Which occupied and virtual blocks of T1 and T2 matter: 9 electrons in 8 orbitals of the radical CC(C)N=[N] with its C3–H10, C3–H11 and C3–H12 bonds stretched to 1.70 Å

The radical C₃H₇N₂ (SMILES CC(C)N=[N], with its heavy atoms numbered from the left), with its C3–H10, C3–H11 and C3–H12 bonds stretched from 1.09 to 1.70 Å. Bond lengths in Å: N4–N5 1.17. We keep 9 electrons in 8 localized ROHF/6-31G* orbitals of the doublet, and freeze the other 30. Filled in the mean field: 1 = σ(C3–H10), 2 = σ(C3–H12), 3 = sp(N4) + p(N5), 4 = π(N4–N5). Half filled: 5 = π*(N4–N5). Empty: 6 = π*′(N4–N5), 7 = σ*(C3–H10), 8 = σ*(C3–H12).

H = Σ h_pq E_pq + ½ Σ (pq|rs)(E_pq E_rs − δ_qr E_ps), where E_pq = a_p†a_q + b_p†b_q, and a and b annihilate up and down electrons. Our bounds are for this finite model, defined by these rounded integrals, with h_pq = h_qp, (pq|rs) = (qp|rs) = (rs|pq) and all others zero. Repulsion integrals under 8 were replaced by their mean field. All energies are in millihartree.
h11 = −2386, h22 = −2559, h33 = −3318, h44 = −3213, h55 = −2795, h66 = −2851, h77 = −2106, h88 = −2207, h12 = −106, h13 = −6, h14 = 1, h15 = −40, h17 = −298, h18 = −30, h23 = 9, h24 = 7, h27 = 20, h28 = −211, h35 = −17, h37 = 38, h46 = −145, h57 = 40, h58 = 1, h68 = −5, h78 = 16
(11|11) = 522, (11|22) = 311, (11|33) = 152, (11|44) = 150, (11|55) = 152, (11|66) = 149, (11|77) = 512, (11|88) = 325, (22|22) = 526, (22|33) = 181, (22|44) = 187, (22|55) = 190, (22|66) = 185, (22|77) = 329, (22|88) = 515, (33|33) = 632, (33|44) = 502, (33|55) = 458, (33|66) = 512, (33|77) = 162, (33|88) = 179, (44|44) = 551, (44|55) = 471, (44|66) = 555, (44|77) = 160, (44|88) = 184, (55|55) = 549, (55|66) = 508, (55|77) = 161, (55|88) = 187, (66|66) = 595, (66|77) = 158, (66|88) = 182, (77|77) = 541, (77|88) = 347, (88|88) = 543
(12|12) = 14, (17|17) = 161, (18|18) = 17, (27|27) = 17, (28|28) = 162, (34|34) = 28, (35|35) = 101, (36|36) = 33, (45|45) = 15, (46|46) = 168, (56|56) = 22, (78|78) = 18
(11|12) = 19, (11|15) = −9, (11|18) = −10, (11|27) = 30, (11|28) = 85, (11|37) = 10, (11|46) = 10, (11|57) = 16, (11|58) = −8, (22|12) = 17, (22|17) = 86, (22|18) = 30, (22|25) = −8, (22|27) = −8, (22|35) = −9, (33|15) = 9, (33|17) = 27, (33|27) = −10, (33|28) = 13, (33|35) = 92, (33|37) = −21, (33|46) = 95, (33|57) = −18, (33|78) = −8, (44|15) = 10, (44|17) = 28, (44|27) = −11, (44|28) = 9, (44|37) = −14, (44|46) = 17, (44|57) = −13, (44|58) = 8, (44|78) = −8, (55|15) = 12, (55|17) = 28, (55|25) = 9, (55|27) = −11, (55|28) = 9, (55|35) = −56, (55|37) = −11, (55|46) = −67, (55|57) = −12, (55|58) = 9, (66|15) = 11, (66|17) = 27, (66|25) = 8, (66|27) = −11, (66|28) = 9, (66|35) = −8, (66|37) = −14, (66|46) = −10, (66|57) = −14, (66|58) = 9, (77|12) = 16, (77|15) = −9, (77|18) = −11, (77|27) = 24, (77|28) = 99, (77|37) = 11, (77|46) = 11, (77|57) = 16, (77|58) = −8, (88|12) = 13, (88|17) = 98, (88|18) = 24, (88|25) = −9, (88|27) = −9, (88|35) = −8
(12|17) = 18, (12|18) = 10, (12|27) = 12, (12|28) = 20, (12|78) = 9, (15|17) = 8, (17|18) = 9, (17|28) = 46, (17|78) = −13, (18|27) = 8, (18|78) = 13, (27|28) = 8, (27|78) = 14, (28|78) = −12, (34|36) = 19, (34|56) = 17, (35|46) = 95, (36|45) = 15, (45|56) = −8

We want the energy E of the lowest doublet to within 0.2, using only some blocks of the three-index conditions. A block takes each factor from one class of the mean field's orbitals: occupied (o), {1,2,3,4}; singly occupied (s), {5}; virtual (v), {6,7,8}. The variational 2-RDM (two-electron reduced density matrix) lower bound, or bootstrap, is a semidefinite program. Its unknowns are the one- and two-body moments (expectation values), and it minimizes ⟨H⟩ under conditions that the true state meets. The moments that it finds, the minimizer, need not be those of any state. They can be taken real, and averaged over spin rotations. For an open shell, averaging over rotations makes the program smaller but the bound weaker. We start with the sum rules ⟨N⟩ = 9, ⟨E_pq N⟩ = 9⟨E_pq⟩ and ⟨S²⟩ = ¾, and with ⟨O†O⟩ ≥ 0 for every O that removes two electrons (the P condition), adds two (Q) or moves one (G). At each step we try further conditions, shortlist them, and from that list keep the cheapest that meets the target, or else the cheapest that gains at least two thirds as much as the best. A new block can be a matrix of its own, or share one with other blocks, which adds the entries between them. If it joins the last matrix that we kept, we count only the rise in cost.

For orbital 1, say, α1 = a1†a1, β1 = b1†b1, α1′ = 1 − α1, n1 = E11, m1 = 2 − n1, q1 = n1 − 1, S1 is its spin, and z1, s1 and d1 project on zero, single and double occupation. A configuration lists the number of electrons in each orbital. The upper bound comes from a trial state, here the lowest doublet eigenvector, at −15359.029. Its main configurations, with their weights rounded down, are 22221000 87.2%, 20221002 3.7%, 02221020 3.7%, 22201200 2.5%, 22112100 1.1%, 11221011 0.33%. Numbers are computed in floating point unless they are called proved. Proved bounds are rounded outwards. Unproved energies and gains can be off by 1 in their last digit, as we round them so that they add up. Working uses the printed numbers, an expectation value given without working uses the unrounded moments, and a 0 may be a small number rounded.

Step 1. P, Q and G give −15366.681, which leaves a gap of 7.652. We show a few of the moments, rounded, in units of 10⁻⁴. We mostly pick ones that differ a lot from the trial state's, or that a test below depends on.
moment | meaning | trial state | minimizer
m1n6 | holes in σ(C3–H10) times electrons in π*′(N4–N5) | 64 | 768
m4n6 | holes in π(N4–N5) times electrons in π*′(N4–N5) | 1284 | 1480
n6n7 | electrons in π*′(N4–N5) times electrons in σ*(C3–H10) | 64 | 841
S4·S5 | spin correlation of π(N4–N5) and π*(N4–N5) | −6 | 133
S5·S7 | spin correlation of π*(N4–N5) and σ*(C3–H10) | 0 | −152
E64² | a pair from π(N4–N5) to π*′(N4–N5) | −3277 | −3450
E53E64 | electrons from orbital 3 to π*(N4–N5) and from π(N4–N5) to π*′(N4–N5) | −1505 | −1748
Against the trial state, the minimizer changes the terms of H that move no electrons by +13.55. Among the others, it saves most on moving two electrons from orbital 3 and π(N4–N5) to π*(N4–N5) and π*′(N4–N5) (−5.09), then a pair from π(N4–N5) to π*′(N4–N5) (−2.92), then two electrons from σ(C3–H10) and σ(C3–H12) to σ*(C3–H10) and σ*(C3–H12) (−2.60).

To find the numbered tests, we scan thousands of simple three-index inequalities at the minimizer, and pick a few that it breaks, favouring short ones with a large estimated gain.

Erdahl's T1 condition is ⟨O†O + OO†⟩ ≥ 0 for any sum O of products of three annihilators. The three-body terms cancel.
(1) This tests the amplitude for moving an electron from π(N4–N5) to π*′(N4–N5) with the T1 operators u = a4b5a6, v = b4a5a6 and w = a5a6b6, writing (u,v) for ⟨u†v + vu†⟩.
(u,u) = ⟨α4β5α6 + α4′β5′α6′⟩ = ⟨¼ m4 + ¼ n6 − ¼ m4q5 − ¼ m4n6 + ¼ q5n6 − ⅓ S4·S5 + ⅓ S4·S6 − ⅓ S5·S6⟩ = ¼(803) + ¼(853) − ¼(32) − ¼(1480) + ¼(65) − ⅓(133) + ⅓(−94) − ⅓(−13) ≈ −19.1, which is already impossible
(v,v) = ⟨β4α5α6 + β4′α5′α6′⟩ = ⟨¼ m4 + ¼ n6 − ¼ m4q5 − ¼ m4n6 + ¼ q5n6 − ⅓ S4·S5 − ⅓ S4·S6 + ⅓ S5·S6⟩ = ¼(803) + ¼(853) − ¼(32) − ¼(1480) + ¼(65) − ⅓(133) − ⅓(−94) + ⅓(−13) ≈ 35
(w,w) = ⟨α5α6β6 + α5′α6′β6′⟩ = ⟨½ − ½ q5 − ½ n6 + d6 + ½ q5n6⟩ = 5000 − ½(78) − ½(853) + 353 + ½(65) = 4920
(u,v) = ⟨−a4†b5†b4a5⟩ = ⟨⅔ S4·S5⟩ = ⅔(133) ≈ 89
(u,w) = ⟨−a5†b6†b5a4⟩ = ⟨−⅙ E64 − ⅙ E64q5 − ⅓ E54E65⟩ = −⅙(86) − ⅙(89) − ⅓(844) = −310.5
(v,w) = ⟨−b6†b4 + b6†b4α5 + b6†b4α6⟩ = ⟨−⅙ E64 + ½ E64n6 + ⅓ E64q5 + ⅙ E54E65⟩ = −⅙(86) + ½(20) + ⅓(89) + ⅙(844) = 166
For O = 8u − 5v + w, (O,O) = 64(−19.1) + 25(35) + 4920 − 80(89) + 16(−310.5) − 10(166) ≈ −9175, which is impossible. The trial state gives 4407.

T2 is like T1, but for products of a creator followed by two annihilators.
(2) This tests the amplitude for moving an electron from π(N4–N5) to π*′(N4–N5) with the T2 operators u = a5†a4a6, v = b5†b4a6 and w = b5†a4b4.
(u,u) = ⟨α4α5′α6 + α4′α5α6′⟩ = ⟨¼ m4 + ¼ n6 + ¼ m4q5 − ¼ m4n6 − ¼ q5n6 − ⅓ S4·S5 + ⅓ S4·S6 − ⅓ S5·S6⟩ = ¼(803) + ¼(853) + ¼(32) − ¼(1480) − ¼(65) − ⅓(133) + ⅓(−94) − ⅓(−13) ≈ −36, which is already impossible
(v,v) = ⟨β4β5′α6 + β4′β5α6′⟩ = ⟨¼ m4 + ¼ n6 + ¼ m4q5 − ¼ m4n6 − ¼ q5n6 − ⅓ S4·S5 − ⅓ S4·S6 + ⅓ S5·S6⟩ = ¼(803) + ¼(853) + ¼(32) − ¼(1480) − ¼(65) − ⅓(133) − ⅓(−94) + ⅓(−13) ≈ 18.4
(w,w) = ⟨α4β4β5′ + α4′β4′β5⟩ = ⟨½ − ½ m4 − ½ q5 + z4 + ½ m4q5⟩ = 5000 − ½(803) − ½(78) + 316 + ½(32) = 4891.5
(u,v) = ⟨a4†b5†b4a5⟩ = ⟨−⅔ S4·S5⟩ = −⅔(133) ≈ −89
(u,w) = ⟨a6†b5†b4a5⟩ = ⟨⅙ E64 + ⅙ E64q5 + ⅓ E54E65⟩ = ⅙(86) + ⅙(89) + ⅓(844) = 310.5
(v,w) = ⟨−a6†a4 + a6†a4β4′ + a6†a4β5⟩ = ⟨−⅙ E64 + ½ E64m4 + ⅓ E64q5 + ⅙ E54E65⟩ = −⅙(86) + ½(4) + ⅓(89) + ⅙(844) = 158
For O = 8u + 5v − w, (O,O) = 64(−36) + 25(18.4) + 4891.5 + 80(−89) − 16(310.5) − 10(158) = −10620.5, which is impossible. The trial state gives 4455.

A condition's cost is its number of Lagrange multipliers: one for an equation or inequality, and r(r + 1)/2 for each spin block with r rows, which makes 6304 for P, Q and G. Its least eigenvalue is that of its matrix at the current minimizer, in the moments' units, with a row for each distinct product of operators. Its gain is the rise in the bound when we add it and solve again.
condition | cost | least eigenvalue | gain
T1 on ooo | 220 | 8995 | 0.000
T1 on oos | 157 | 4425 | 0.000
T1 on oov | 1347 | −99 | 0.465
T1 on oss | 10 | 24 | 0.000
T1 on osv | 378 | −172 | 0.325
T1 on ovv | 744 | −129 | 0.800
T1 on ssv | 6 | 47 | 0.000
T1 on svv | 51 | 4345 | 0.000
T1 on vvv | 37 | 8857 | 0.000
T2 on o†oo | 2380 | −45 | 0.009
T2 on o†os | 664 | −177 | 0.217
T2 on o†ov | 5832 | −91 | 1.103
T2 on o†ss | 10 | 48 | 0.000
T2 on o†sv | 378 | 4317 | 0.000
T2 on o†vv | 744 | 8871 | 0.000
T2 on s†oo | 157 | 4446 | 0.000
T2 on s†os | 46 | 4678 | 0.000
T2 on s†ov | 378 | −170 | 0.407
T2 on s†ss | 1 | 5039 | 0.000
T2 on s†sv | 27 | 4661 | 0.000
T2 on s†vv | 51 | 4354 | 0.000
T2 on v†oo | 1347 | 8916 | 0.000
T2 on v†os | 378 | 4346 | 0.000
T2 on v†ov | 3294 | −130 | 0.379
T2 on v†ss | 6 | 21 | 0.000
T2 on v†sv | 216 | −168 | 0.063
T2 on v†vv | 423 | −141 | 0.309
We keep T1 on ovv, and the gap falls to 6.852.

Step 2.
moment | meaning | trial state | minimizer
m1n6 | holes in σ(C3–H10) times electrons in π*′(N4–N5) | 64 | 789
m4n6 | holes in π(N4–N5) times electrons in π*′(N4–N5) | 1284 | 1456
n6n7 | electrons in π*′(N4–N5) times electrons in σ*(C3–H10) | 64 | 891
S4·S5 | spin correlation of π(N4–N5) and π*(N4–N5) | −6 | 129
E53E64 | electrons from orbital 3 to π*(N4–N5) and from π(N4–N5) to π*′(N4–N5) | −1505 | −1766

(3) This tests the spins and occupations of π(N4–N5), π*(N4–N5) and π*′(N4–N5) with the T1 operators u = a4b5a6, v = a3b4a6 and w = b4a5a6.
(u,u) = ⟨α4β5α6 + α4′β5′α6′⟩ = ⟨¼ m4 + ¼ n6 − ¼ m4q5 − ¼ m4n6 + ¼ q5n6 − ⅓ S4·S5 + ⅓ S4·S6 − ⅓ S5·S6⟩ = −27, which is already impossible
(v,v) = ⟨α3β4α6 + α3′β4′α6′⟩ = ⟨½ n6 + ¼ m3m4 − ¼ m3n6 − ¼ m4n6 − ⅓ S3·S4 + ⅓ S3·S6 − ⅓ S4·S6⟩ = 107
(w,w) = ⟨β4α5α6 + β4′α5′α6′⟩ = ⟨¼ m4 + ¼ n6 − ¼ m4q5 − ¼ m4n6 + ¼ q5n6 − ⅓ S4·S5 − ⅓ S4·S6 + ⅓ S5·S6⟩ = 39
(u,v) = ⟨a4†b5†b4a3⟩ = ⟨−⅙ E53m4 + ⅓ E54E43⟩ = −35
(u,w) = ⟨−a4†b5†b4a5⟩ = ⟨⅔ S4·S5⟩ = 86
(v,w) = ⟨a5†a3β4′ − a5†a3α6⟩ = ⟨⅓ E53m4 − ⅙ E53n6 − ⅙ E54E43 + ⅙ E63E56⟩ = 26
For O = 2u + v − w, (O,O) = 4(−27) + 107 + 39 + 4(−35) − 4(86) − 2(26) = −498, which is impossible. The trial state gives 147.

(4) This tests the spins and occupations of π(N4–N5), π*(N4–N5) and π*′(N4–N5) with the T2 operators u = a5†a4a6 and v = b5†b4a6.
(u,u) = ⟨α4α5′α6 + α4′α5α6′⟩ = ⟨¼ m4 + ¼ n6 + ¼ m4q5 − ¼ m4n6 − ¼ q5n6 − ⅓ S4·S5 + ⅓ S4·S6 − ⅓ S5·S6⟩ = ¼(793) + ¼(848) + ¼(−7) − ¼(1456) − ¼(5) − ⅓(129) + ⅓(−97) − ⅓(1) ≈ −32, which is already impossible
(v,v) = ⟨β4β5′α6 + β4′β5α6′⟩ = ⟨¼ m4 + ¼ n6 + ¼ m4q5 − ¼ m4n6 − ¼ q5n6 − ⅓ S4·S5 − ⅓ S4·S6 + ⅓ S5·S6⟩ = ¼(793) + ¼(848) + ¼(−7) − ¼(1456) − ¼(5) − ⅓(129) − ⅓(−97) + ⅓(1) ≈ 33
(u,v) = ⟨a4†b5†b4a5⟩ = ⟨−⅔ S4·S5⟩ = −⅔(129) = −86
For O = 2u + v, (O,O) = 4(−32) + 33 + 4(−86) = −439, which is impossible. The trial state gives 143.

From here on we list a block on its own only if its least eigenvalue is negative, and among the six lowest for single blocks. We try only a few shared matrices: up to five that add a block to the last matrix that we kept and, from step 3, up to two that pair new blocks of the other type, T1 or T2. Where there are more to choose from, we compare their least eigenvalues, and favour low ones. We solve with 31 conditions, and list 11.
condition | cost | least eigenvalue | gain
T1 on osv | 378 | −151 | 0.352
T1 on ssv | 6 | −37 | 0.012
T2 on o†os | 664 | −143 | 0.198
T2 on s†ov | 378 | −154 | 0.375
T2 on v†ov | 3294 | −52 | 0.162
T2 on v†sv | 216 | −132 | 0.069
T1 on ovv and ooo in one matrix | 988 | −138 | 0.188
T1 on ovv and oov in one matrix | 3291 | −59 | 1.266
T1 on ovv and osv in one matrix | 1386 | −175 | 0.669
T1 on ovv and ssv in one matrix | 114 | −70 | 0.038
T1 on ovv and vvv in one matrix | 337 | −11 | 0.138
We keep T1 on ovv and oov in one matrix, and the gap falls to 5.586.

Step 3.
moment | meaning | trial state | minimizer
m4n6 | holes in π(N4–N5) times electrons in π*′(N4–N5) | 1284 | 1430
n6n7 | electrons in π*′(N4–N5) times electrons in σ*(C3–H10) | 64 | 828
S4·S5 | spin correlation of π(N4–N5) and π*(N4–N5) | −6 | 131
S5·S7 | spin correlation of π*(N4–N5) and σ*(C3–H10) | 0 | −240
E53E64 | electrons from orbital 3 to π*(N4–N5) and from π(N4–N5) to π*′(N4–N5) | −1505 | −1736

(5) This tests the spins and occupations of π(N4–N5), π*(N4–N5) and π*′(N4–N5) with the T1 operators u = a4b5a6, v = b4a5a6 and w = a4a5b6.
(u,u) = ⟨α4β5α6 + α4′β5′α6′⟩ = ⟨¼ m4 + ¼ n6 − ¼ m4q5 − ¼ m4n6 + ¼ q5n6 − ⅓ S4·S5 + ⅓ S4·S6 − ⅓ S5·S6⟩ = −23, which is already impossible
(v,v) = ⟨β4α5α6 + β4′α5′α6′⟩ = ⟨¼ m4 + ¼ n6 − ¼ m4q5 − ¼ m4n6 + ¼ q5n6 − ⅓ S4·S5 − ⅓ S4·S6 + ⅓ S5·S6⟩ = 42
(w,w) = ⟨α4α5β6 + α4′α5′β6′⟩ = ⟨¼ m4 + ¼ n6 − ¼ m4q5 − ¼ m4n6 + ¼ q5n6 + ⅓ S4·S5 − ⅓ S4·S6 − ⅓ S5·S6⟩ = 128
(u,v) = ⟨−a4†b5†b4a5⟩ = ⟨⅔ S4·S5⟩ = 88
(u,w) = ⟨−a5†b6†b5a6⟩ = ⟨⅔ S5·S6⟩ = 1
(v,w) = ⟨−a4†b6†b4a6⟩ = ⟨⅔ S4·S6⟩ = −63
For O = 4u − 3v − w, (O,O) = 16(−23) + 9(42) + 128 − 24(88) − 8(1) + 6(−63) = −2360, which is impossible. The trial state gives 685.

(6) This tests the amplitude for moving an electron from orbital 3 to π*(N4–N5) with the T2 operators u = E54a6 and v = E34a6.
(u,u) = ⟨½ m4 + ½ n6 + ½ m4q5 − ½ m4n6 − ½ q5n6 − 2 S4·S5⟩ = ½(779) + ½(851) + ½(44) − ½(1430) − ½(56) − 2(131) = −168, which is already impossible
(v,v) = ⟨m4 − ½ m3m4 + ½ m3n6 − ½ m4n6 − 2 S3·S4⟩ = 779 − ½(191) + ½(269) − ½(1430) − 2(−75) = 253
(u,v) = ⟨−½ E53n6 + E54E43⟩ = −½(61) + (−67) = −97.5
For O = 3u + v, (O,O) = 9(−168) + 253 + 6(−97.5) = −1844, which is impossible. The trial state gives 701.

We solve with 32 conditions, and list 13.
condition | cost | least eigenvalue | gain
T1 on osv | 378 | −175 | 0.396
T2 on o†os | 664 | −164 | 0.265
T2 on s†ov | 378 | −190 | 0.434
T2 on v†ov | 3294 | −12 | 0.013
T2 on v†sv | 216 | −179 | 0.132
T2 on v†vv | 423 | −13 | 0.002
T1 on ovv, oov and ooo in one matrix | 2020 | −81 | 0.429
T1 on ovv, oov and oss in one matrix | 346 | −21 | 0.088
T1 on ovv, oov and osv in one matrix | 2754 | −195 | 1.048
T1 on ovv, oov and ssv in one matrix | 258 | −27 | 0.027
T1 on ovv, oov and vvv in one matrix | 739 | −36 | 0.238
T2 on s†ov and v†ov in one matrix | 5832 | −205 | 0.648
T2 on o†ov and s†ov in one matrix | 9090 | −203 | 1.084
We keep T1 on ovv, oov and osv in one matrix, and the gap falls to 4.538.

Step 4.
moment | meaning | trial state | minimizer
m1n6 | holes in σ(C3–H10) times electrons in π*′(N4–N5) | 64 | 687
m4n6 | holes in π(N4–N5) times electrons in π*′(N4–N5) | 1284 | 1400
n6n7 | electrons in π*′(N4–N5) times electrons in σ*(C3–H10) | 64 | 746
E65² | a pair from π*(N4–N5) to π*′(N4–N5) | −7 | −93
E53E64 | electrons from orbital 3 to π*(N4–N5) and from π(N4–N5) to π*′(N4–N5) | −1505 | −1722
Against the trial state, the minimizer changes the terms of H that move no electrons by +8.83. Among the others, it saves most on moving two electrons from orbital 3 and π(N4–N5) to π*(N4–N5) and π*′(N4–N5) (−4.42), then two electrons from σ(C3–H10) and σ(C3–H12) to σ*(C3–H10) and σ*(C3–H12) (−1.98).

(7) This tests the amplitude for moving a pair from orbital 3 to π*′(N4–N5) with the T1 operators u = a4a6b6, v = a4a5b5 and w = a3b3a4.
(u,u) = ⟨α4α6β6 + α4′α6′β6′⟩ = ⟨½ m4 + d6 − ½ m4n6⟩ = ½(760) + 327 − ½(1400) = 7
(v,v) = ⟨α4α5β5 + α4′α5′β5′⟩ = ⟨½ + ½ q5 − ½ s5 − ½ m4q5⟩ = 5000 + ½(84) − ½(9869) − ½(34) = 90.5
(w,w) = ⟨α3β3α4 + α3′β3′α4′⟩ = ⟨1 − m3 − ½ m4 + z3 + ½ m3m4⟩ = 10000 − 223 − ½(760) + 25 + ½(183) = 9513.5
(u,v) = ⟨a6†b6†b5a5⟩ = ⟨½ E65²⟩ = ½(−93) = −46.5
(u,w) = ⟨a6†b6†b3a3⟩ = ⟨½ E63²⟩ = ½(−789) = −394.5
(v,w) = ⟨a5†b5†b3a3⟩ = ⟨½ E53²⟩ = ½(−21) = −10.5
For O = 20u + 8v + w, (O,O) = 400(7) + 64(90.5) + 9513.5 + 320(−46.5) + 40(−394.5) + 16(−10.5) = −12722.5, which is impossible. The trial state gives 6356.

We solve with 31 conditions, and list 13.
condition | cost | least eigenvalue | gain
T1 on ssv | 6 | −2.0 | 0.000
T2 on o†oo | 2380 | −2.7 | 0.002
T2 on o†os | 664 | −3.8 | 0.001
T2 on o†ov | 5832 | −5.4 | 0.119
T2 on v†ov | 3294 | −26 | 0.011
T2 on v†vv | 423 | −11 | 0.002
T1 on ovv, oov, osv and ooo in one matrix | 2548 | −72 | 0.591
T1 on ovv, oov, osv and oos in one matrix | 2137 | −38 | 0.328
T1 on ovv, oov, osv and oss in one matrix | 442 | −41 | 0.225
T1 on ovv, oov, osv and svv in one matrix | 1149 | −36 | 0.252
T1 on ovv, oov, osv and vvv in one matrix | 943 | −25 | 0.307
T2 on o†vv and v†ov in one matrix | 7062 | −150 | 0.146
T2 on o†ov and v†oo in one matrix | 12651 | −107 | 0.660
The last addition has cut the gain of T2 on o†os from 0.265 to 0.001. We keep T1 on ovv, oov, osv and ooo in one matrix, and the gap falls to 3.947.

Step 5.
moment | meaning | trial state | minimizer
m1n6 | holes in σ(C3–H10) times electrons in π*′(N4–N5) | 64 | 725
n6n7 | electrons in π*′(N4–N5) times electrons in σ*(C3–H10) | 64 | 789
S3·S4 | spin correlation of orbital 3 and π(N4–N5) | −32 | −59
E53E64 | electrons from orbital 3 to π*(N4–N5) and from π(N4–N5) to π*′(N4–N5) | −1505 | −1723
E54E65 | electrons from π(N4–N5) to π*(N4–N5) and from π*(N4–N5) to π*′(N4–N5) | 373 | 1090

(8) This tests the amplitude for moving an electron from π(N4–N5) to π*′(N4–N5) with the T2 operators u = b4†a4a6, v = b3†a3a6 and w = b5†a4a5.
(u,u) = ⟨α4β4′α6 + α4′β4α6′⟩ = ⟨½ m4 − z4 + ⅔ S4·S6⟩ = ½(757) − 291 + ⅔(−91) ≈ 26.8
(v,v) = ⟨α3β3′α6 + α3′β3α6′⟩ = ⟨½ m3 − z3 + ⅔ S3·S6⟩ = ½(216) − 25 + ⅔(31) ≈ 104
(w,w) = ⟨α4α5β5′ + α4′α5′β5⟩ = ⟨½ s5 + ⅔ S4·S5⟩ = ½(9859) + ⅔(10) ≈ 4936
(u,v) = ⟨−a3†b4†b3a4⟩ = ⟨⅔ S3·S4⟩ = ⅔(−59) ≈ −39
(u,w) = ⟨−a6†b5†b4a5⟩ = ⟨−⅙ E64 − ⅙ E64q5 − ⅓ E54E65⟩ = −⅙(68) − ⅙(91) − ⅓(1090) ≈ −390
(v,w) = 0
For O = 13u + 4v + w, (O,O) = 169(26.8) + 16(104) + 4936 + 104(−39) + 26(−390) + 8(0) ≈ −3067, which is impossible. The trial state gives 2348.

We solve with 30 conditions, and list 13.
condition | cost | least eigenvalue | gain
T1 on ssv | 6 | −4.2 | 0.000
T2 on o†oo | 2380 | −3.4 | 0.002
T2 on o†ov | 5832 | −5.3 | 0.099
T2 on o†ss | 10 | −5.8 | 0.000
T2 on v†ov | 3294 | −12 | 0.003
T2 on v†vv | 423 | −3.1 | 0.001
T1 on ovv, oov, osv, ooo and oos in one matrix | 2481 | −37 | 0.365
T1 on ovv, oov, osv, ooo and oss in one matrix | 522 | −44 | 0.229
T1 on ovv, oov, osv, ooo and ssv in one matrix | 390 | −25 | 0.075
T1 on ovv, oov, osv, ooo and svv in one matrix | 1341 | −35 | 0.309
T1 on ovv, oov, osv, ooo and vvv in one matrix | 1107 | −14 | 0.146
T2 on o†vv and v†ov in one matrix | 7062 | −144 | 0.059
T2 on o†ov and v†oo in one matrix | 12651 | −68 | 0.380
We keep T1 on ovv, oov, osv, ooo and svv in one matrix, and the gap falls to 3.638.

Step 6.
moment | meaning | trial state | minimizer
m1n6 | holes in σ(C3–H10) times electrons in π*′(N4–N5) | 64 | 705
n6n7 | electrons in π*′(N4–N5) times electrons in σ*(C3–H10) | 64 | 778
S3·S4 | spin correlation of orbital 3 and π(N4–N5) | −32 | −61
E53E64 | electrons from orbital 3 to π*(N4–N5) and from π(N4–N5) to π*′(N4–N5) | −1505 | −1713
E54E65 | electrons from π(N4–N5) to π*(N4–N5) and from π*(N4–N5) to π*′(N4–N5) | 373 | 914

(9) This tests the amplitude for moving an electron from π(N4–N5) to π*′(N4–N5) with the T2 operators u = b4†a4a6, v = b3†a3a6 and w = b5†a4a5.
(u,u) = ⟨α4β4′α6 + α4′β4α6′⟩ = ⟨½ m4 − z4 + ⅔ S4·S6⟩ = ½(747) − 290 + ⅔(−92) ≈ 22.2
(v,v) = ⟨α3β3′α6 + α3′β3α6′⟩ = ⟨½ m3 − z3 + ⅔ S3·S6⟩ = ½(217) − 23 + ⅔(30) = 105.5
(w,w) = ⟨α4α5β5′ + α4′α5′β5⟩ = ⟨½ s5 + ⅔ S4·S5⟩ = ½(9861) + ⅔(−4) ≈ 4928
(u,v) = ⟨−a3†b4†b3a4⟩ = ⟨⅔ S3·S4⟩ = ⅔(−61) ≈ −41
(u,w) = ⟨−a6†b5†b4a5⟩ = ⟨−⅙ E64 − ⅙ E64q5 − ⅓ E54E65⟩ = −⅙(80) − ⅙(92) − ⅓(914) ≈ −333
(v,w) = 0
For O = 18u + 6v + w, (O,O) = 324(22.2) + 36(105.5) + 4928 + 216(−41) + 36(−333) + 12(0) ≈ −4925, which is impossible. The trial state gives 2287.

We solve with 28 conditions, and list 12.
condition | cost | least eigenvalue | gain
T1 on ssv | 6 | −18 | 0.001
T2 on o†oo | 2380 | −4.8 | 0.003
T2 on o†ov | 5832 | −5.7 | 0.122
T2 on o†ss | 10 | −20 | 0.001
T2 on v†ov | 3294 | −26 | 0.009
T2 on v†vv | 423 | −6.3 | 0.002
T1 on ovv, oov, osv, ooo, svv and oos in one matrix | 2643 | −16 | 0.189
T1 on ovv, oov, osv, ooo, svv and oss in one matrix | 558 | −41 | 0.230
T1 on ovv, oov, osv, ooo, svv and ssv in one matrix | 417 | −36 | 0.055
T1 on ovv, oov, osv, ooo, svv and vvv in one matrix | 1182 | −14 | 0.148
T2 on o†vv and v†ov in one matrix | 7062 | −145 | 0.078
T2 on v†oo and v†vv in one matrix | 3228 | −68 | 0.057
We keep T1 on ovv, oov, osv, ooo, svv and oss in one matrix, and the gap falls to 3.408.

Step 7.
moment | meaning | trial state | minimizer
m1n6 | holes in σ(C3–H10) times electrons in π*′(N4–N5) | 64 | 694
m3m4 | holes in orbital 3 times holes in π(N4–N5) | 132 | 174
m4n6 | holes in π(N4–N5) times electrons in π*′(N4–N5) | 1284 | 1363
n6n7 | electrons in π*′(N4–N5) times electrons in σ*(C3–H10) | 64 | 773
E53E64 | electrons from orbital 3 to π*(N4–N5) and from π(N4–N5) to π*′(N4–N5) | −1505 | −1693
Against the trial state, the minimizer changes the terms of H that move no electrons by +6.82. Among the others, it saves most on moving two electrons from orbital 3 and π(N4–N5) to π*(N4–N5) and π*′(N4–N5) (−3.87), then two electrons from σ(C3–H10) and σ(C3–H12) to σ*(C3–H10) and σ*(C3–H12) (−1.21).

(10) This tests the amplitude for moving a pair from orbital 3 to π*′(N4–N5) with the T2 operators u = b3†a4a6, v = b5†a4a6 and w = b6†a3a4.
(u,u) = ⟨β3′α4α6 + β3α4′α6′⟩ = ⟨½ m4 − ¼ m3m4 + ¼ m3n6 − ¼ m4n6 + ⅓ S3·S4 + ⅓ S3·S6 + ⅓ S4·S6⟩ = 6
(v,v) = ⟨α4β5′α6 + α4′β5α6′⟩ = ⟨¼ m4 + ¼ n6 + ¼ m4q5 − ¼ m4n6 − ¼ q5n6 + ⅓ S4·S5 + ⅓ S4·S6 + ⅓ S5·S6⟩ = 7
(w,w) = ⟨α3α4β6′ + α3′α4′β6⟩ = ⟨1 − ½ m3 − ½ m4 − ½ n6 + ¼ m3m4 + ¼ m3n6 + ¼ m4n6 + ⅓ S3·S4 + ⅓ S3·S6 + ⅓ S4·S6⟩ = 9521
(u,v) = ⟨b5†b3α4′ − b5†b3α6⟩ = ⟨⅓ E53m4 − ⅓ E53n6 − ⅙ E54E43 − ⅙ E63E56⟩ = 8
(u,w) = ⟨a6†b6†b3a3⟩ = ⟨½ E63²⟩ = −353
(v,w) = ⟨a6†b6†b5a3⟩ = ⟨½ E63E65⟩ = 63
For O = 20u − 11v + w, (O,O) = 400(6) + 121(7) + 9521 − 440(8) + 40(−353) − 22(63) = −6258, which is impossible. The trial state gives 2232.

We solve with 26 conditions, and list 11.
condition | cost | least eigenvalue | gain
T1 on ssv | 6 | −22 | 0.001
T2 on o†oo | 2380 | −3.4 | 0.002
T2 on o†ov | 5832 | −5.9 | 0.132
T2 on o†ss | 10 | −26 | 0.003
T2 on v†ov | 3294 | −27 | 0.010
T2 on v†vv | 423 | −7.2 | 0.001
T1 on ovv, oov, osv, ooo, svv, oss and oos in one matrix | 2707 | −12 | 0.163
T1 on ovv, oov, osv, ooo, svv, oss and ssv in one matrix | 429 | −39 | 0.038
T1 on ovv, oov, osv, ooo, svv, oss and vvv in one matrix | 1214 | −11 | 0.145
T2 on o†vv and v†ov in one matrix | 7062 | −145 | 0.092
T2 on v†oo and v†vv in one matrix | 3228 | −67 | 0.066
We keep T1 on ovv, oov, osv, ooo, svv, oss and vvv in one matrix, and the gap falls to 3.263.

We stop here, at our limit of seven steps.

T2′ extends T2 by letting each of its two squares add its own single annihilators, on any of the same orbitals, to O.
These seven additions cost 12450, and fall short of the target. For comparison, P, Q and G would leave 2.775 with all of T1 at a cost of 15792, or 0.311 with all of T2′ at a cost of 164856.

For the member of the multiplet with Sz = S, which S₊ annihilates, instead of the average over rotations, P, Q and G alone would cost 18200 and leave an energy gap of 4.648.

For the conditions that we kept, the Lagrange multipliers write H as a constant plus terms with nonnegative expectation values (a sum-of-squares certificate, too long to print). Rounding them and the trial state, checking in exact arithmetic and rounding the result outwards proves −15362.293 ≤ E ≤ −15359.029.
Evaluating the certificate in the trial state shows where the remaining gap is, rounded so as to add up: 0.009 in P, 0.649 in Q, 1.706 in G and 0.899 in T1 on ovv, oov, osv, ooo, svv, oss and vvv in one matrix.